Ground-state bootstrap of a Fermi–Pasta–Ulam–Tsingou chain with fixed ends

On the whole of ℝ⁴, with ħ = 1, H = ½(p_x² + p_y² + p_z² + p_w²) + V and
  V = −0.5[x² + (y − x)² + (z − y)² + (w − z)² + w²] + [x⁴ + (y − x)⁴ + (z − y)⁴ + (w − z)⁴ + w⁴].
Bound the ground energy E₀ on both sides.

Bounds, including derived ones, are rounded outwards (lower ones down, upper ones up). Widths and growth factors come from the printed numbers, and keep two significant digits.

Expanded, V = 2x⁴ − 4x³y + 6x²y² − 4xy³ + 2y⁴ − 4y³z + 6y²z² − 4yz³ + 2z⁴ − 4z³w + 6z²w² − 4zw³ + 2w⁴ − x² + xy − y² + yz − z² + zw − w². The ground state is invariant under (x, y, z, w) → (−x, −y, −z, −w) and (x, y, z, w) → (w, z, y, x). The partial derivatives of V are
  V_x = 8x³ − 12x²y + 12xy² − 4y³ − 2x + y
  V_y = −4x³ + 12x²y − 12xy² + 8y³ − 12y²z + 12yz² − 4z³ + x − 2y + z
  V_z = −4y³ + 12y²z − 12yz² + 8z³ − 12z²w + 12zw² − 4w³ + y − 2z + w
  V_w = −4z³ + 12z²w − 12zw² + 8w³ + z − 2w
Stationarity, ⟨[H, O]⟩ = 0, gives
  O = xp_x: ⟨p_x²⟩ = 8⟨x⁴⟩ − 12⟨x³y⟩ + 12⟨x²y²⟩ − 4⟨xy³⟩ − 2⟨x²⟩ + ⟨xy⟩
  O = yp_y: ⟨p_y²⟩ = −4⟨x³y⟩ + 12⟨x²y²⟩ − 12⟨xy³⟩ + 8⟨y⁴⟩ − 12⟨y³z⟩ + 12⟨y²z²⟩ − 4⟨yz³⟩ + ⟨xy⟩ − 2⟨y²⟩ + ⟨yz⟩
  O = xp_y − yp_x: −4⟨x⁴⟩ + 4⟨x³y⟩ − 4⟨xy³⟩ − 12⟨xy²z⟩ + 12⟨xyz²⟩ − 4⟨xz³⟩ + 4⟨y⁴⟩ + ⟨x²⟩ + ⟨xz⟩ − ⟨y²⟩ = 0
  O = xp_z − zp_x: −8⟨x³z⟩ + 12⟨x²yz⟩ − 4⟨xy³⟩ − 12⟨xyz²⟩ + 8⟨xz³⟩ − 12⟨xz²w⟩ + 12⟨xzw²⟩ − 4⟨xw³⟩ + 4⟨y³z⟩ + ⟨xy⟩ + ⟨xw⟩ − ⟨yz⟩ = 0
  O = yp_w − wp_y: 4⟨x³w⟩ − 12⟨x²yw⟩ + 12⟨xy²w⟩ − 8⟨y³w⟩ + 12⟨y²zw⟩ − 4⟨yz³⟩ − 12⟨yzw²⟩ + 8⟨yw³⟩ + 4⟨z³w⟩ − ⟨xw⟩ + ⟨yz⟩ − ⟨zw⟩ = 0
  O = zp_w − wp_z: 4⟨y³w⟩ − 12⟨y²zw⟩ + 12⟨yz²w⟩ − 4⟨z⁴⟩ + 4⟨z³w⟩ − 4⟨zw³⟩ + 4⟨w⁴⟩ − ⟨yw⟩ + ⟨z²⟩ − ⟨w²⟩ = 0
So E₀ = ⟨ε⟩, with ε = 6x⁴ − 12x³y + 18x²y² − 12xy³ + 6y⁴ − 12y³z + 18y²z² − 12yz³ + 6z⁴ − 12z³w + 18z²w² − 12zw³ + 6w⁴ − 2x² + 2xy − 2y² + 2yz − 2z² + 2zw − 2w².

Every state has ⟨O†O⟩ ≥ 0, and the ground state also has ⟨O†[H, O]⟩ ≥ 0, as O cannot lower its energy. For O = ∂_x + W, with a polynomial W, these are ⟨P⟩ ≥ 0 and ⟨N⟩ ≥ 0, where
  P = xV_x + W² − W_x, N = ½V_xx − 2WV_x + 0.5|∇W|², and likewise in the other variables.

From below:
  O = ∂_x + 1.4x − 0.5y − 0.1z: P₁ = 8x⁴ − 12x³y + 12x²y² − 4xy³ − 0.04x² − 0.4xy − 0.28xz + 0.25y² + 0.1yz + 0.01z² − 1.4
  O = ∂_y − 0.5x + 1.4y − 0.5z − 0.1w: P₂ = −4x³y + 12x²y² − 12xy³ + 8y⁴ − 12y³z + 12y²z² − 4yz³ + 0.25x² − 0.4xy + 0.5xz + 0.1xw − 0.04y² − 0.4yz − 0.28yw + 0.25z² + 0.1zw + 0.01w² − 1.4
  O = ∂_z − 0.1x − 0.5y + 1.4z − 0.5w: P₃ = −4y³z + 12y²z² − 12yz³ + 8z⁴ − 12z³w + 12z²w² − 4zw³ + 0.01x² + 0.1xy − 0.28xz + 0.1xw + 0.25y² − 0.4yz + 0.5yw − 0.04z² − 0.4zw + 0.25w² − 1.4
  O = ∂_w − 0.1y − 0.5z + 1.4w: P₄ = −4z³w + 12z²w² − 12zw³ + 8w⁴ + 0.01y² + 0.1yz − 0.28yw + 0.25z² − 0.4zw − 0.04w² − 1.4
  ε − 0.5P₁ − 0.5P₂ − 0.5P₃ − 0.5P₄ = 2x⁴ − 4x³y + 6x²y² − 4xy³ + 2y⁴ − 4y³z + 6y²z² − 4yz³ + 2z⁴ − 4z³w + 6z²w² − 4zw³ + 2w⁴ − 2.11x² + 2.35xy + 0.03xz − 0.1xw − 2.235y² + 2.3yz + 0.03yw − 2.235z² + 2.35zw − 2.11w² + 2.8
This is 1.4 plus a sum of squares, whose exact Gram matrix has size 11.
Hence E₀ ≥ 1.4.

From above:
  O = ∂_x + 4x − 0.2y − 0.1z − 0.1w: N₅ = −64x⁴ + 99.2x³y + 1.6x³z + 1.6x³w − 100.8x²y² − 2.4x²yz − 2.4x²yw + 36.8xy³ + 2.4xy²z + 2.4xy²w − 1.6y⁴ − 0.8y³z − 0.8y³w + 28x² − 20.8xy − 0.4xz − 0.4xw + 6.4y² + 0.2yz + 0.2yw + 7.03
  O = ∂_y − 0.2x + 4.2y − 0.1w: N₆ = −1.6x⁴ + 38.4x³y − 0.8x³w − 105.6x²y² + 2.4x²yw + 104xy³ − 4.8xy²z − 2.4xy²w + 4.8xyz² − 1.6xz³ − 67.2y⁴ + 100.8y³z + 1.6y³w − 100.8y²z² − 2.4y²zw + 33.6yz³ + 2.4yz²w − 0.8z³w + 6.4x² − 21.2xy + 0.4xz + 0.2xw + 28.8y² − 20.4yz − 0.4yw + 6z² + 0.2zw + 7.845
  O = ∂_z − 0.1x + 4.2z − 0.2w: N₇ = −0.8xy³ + 2.4xy²z − 2.4xyz² + 1.6xz³ − 2.4xz²w + 2.4xzw² − 0.8xw³ + 33.6y³z − 1.6y³w − 100.8y²z² + 4.8y²zw + 100.8yz³ − 4.8yz²w − 67.2z⁴ + 104z³w − 105.6z²w² + 38.4zw³ − 1.6w⁴ + 0.2xy − 0.4xz + 0.2xw + 6y² − 20.4yz + 0.4yw + 28.8z² − 21.2zw + 6.4w² + 7.845
  O = ∂_w − 0.1x − 0.1y − 0.2z + 4w: N₈ = −0.8xz³ + 2.4xz²w − 2.4xzw² + 1.6xw³ − 0.8yz³ + 2.4yz²w − 2.4yzw² + 1.6yw³ − 1.6z⁴ + 36.8z³w − 100.8z²w² + 99.2zw³ − 64w⁴ + 0.2xz − 0.4xw + 0.2yz − 0.4yw + 6.4z² − 20.8zw + 28w² + 7.03
  −ε − 0.12N₅ − 0.11N₆ − 0.11N₇ − 0.12N₈ = 1.856x⁴ − 4.128x³y − 0.192x³z − 0.104x³w + 5.712x²y² + 0.288x²yz + 0.024x²yw − 3.768xy³ − 0.024xy²z − 0.024xy²w − 0.264xyz² + 0.096xz³ − 0.024xz²w + 0.024xzw² − 0.104xw³ + 1.584y⁴ − 2.688y³z + 0.096y³w + 4.176y²z² − 0.264y²zw − 2.688yz³ − 0.024yz²w + 0.288yzw² − 0.192yw³ + 1.584z⁴ − 3.768z³w + 5.712z²w² − 4.128zw³ + 1.856w⁴ − 2.064x² + 2.806xy + 0.024xz + 0.052xw − 2.596y² + 2.44yz + 0.024yw − 2.596z² + 2.806zw − 2.064w² − 3.4131
This is −5.5 plus a sum of squares, whose exact Gram matrix has size 11.
Hence E₀ ≤ 5.5.

Give weight 1 to x, y, z and w and weight 2 to each momentum. Both conditions, for all O up to a total weight, and stationarity, for products of two such O, form a semidefinite program in the moments. Its least and greatest ⟨H⟩ bound E₀, and its duals are checked exactly. The width between the bounds is relative to the zero-point energy, E₀ − min V ≈ 3.15.

constraints | free moments | lower | upper | width | seconds
⟨V⟩ with position moments only | 25 | −0.3126 | none | — | 0.05
weight 2, without ⟨O†[H, O]⟩ ≥ 0 | 23 | 1.45 | none | — | 0.04
weight 2 (19 operators) | 23 | 1.45 | 4.74 | 1.0 | 0.09
weight 3 (55 operators) | 79 | 2.864 | 3.07 | 0.065 | 0.8
weight 4 (140 operators) | 209 | 2.88148 | 2.8853 | 0.0012 | 18

Trial states give E₀ ≤ 3.32 (Hartree product) and E₀ ≤ 2.88168 (15 oscillator states a variable). The bootstrap's upper bound passes the first at weight 3.

With constraints left out at weight 3, each bound's distance from the opposite end of the best interval, [2.88148, 2.88168], grows by the factor in brackets:

restriction | lower | upper
momenta appear in no product | 2.846 (×2.0) | 4.37 (×7.9)
no O above weight 2 mixes variables | 2.28 (×34) | 3.87 (×5.2)
⟨O†O⟩ only without momenta | 0.16 (×150) | 4.40 (×8.1)
⟨O†O⟩ only to weight 2 | 1.45 (×81) | 4.74 (×9.9)
no O of weight 3 acts on y or z | 1.97 (×52) | 4.31 (×7.6)

The same constraints bound other means. The further columns are uncertified.

mean of | certified at weight 3 | a loose optimum at weight 2, without ⟨O†[H, O]⟩ ≥ 0 | Hartree product state
x² | [0.265, 0.298] | 0.4410 | 0.22
y² | [0.285, 0.334] | 0.51 | 0.19
xy | [0.094, 0.129] | 0.20 | 0 within 10⁻⁴
yw | [0.044, 0.081] | 0.12 | 0 within 10⁻⁴
x⁴ | [0.207, 0.233] | 0.1976 | 0.14
p_x² | [1.065, 1.142] | 0.69 | 1.14

The loose optimum has ⟨x⁴⟩/⟨x²⟩² = 1.02, while the true ratio is in [2.33, 3.32]. The variance of x is at least 0.265, so the dipole sum rule makes its polarizability at least 4 × 0.265² ≥ 0.280. The harmonic approximation min V + ½Σω, with min V ≈ −0.268 and ω ≈ 0.55, 1.21, 1.92, 2.97, gives 3.057, which is provably too high.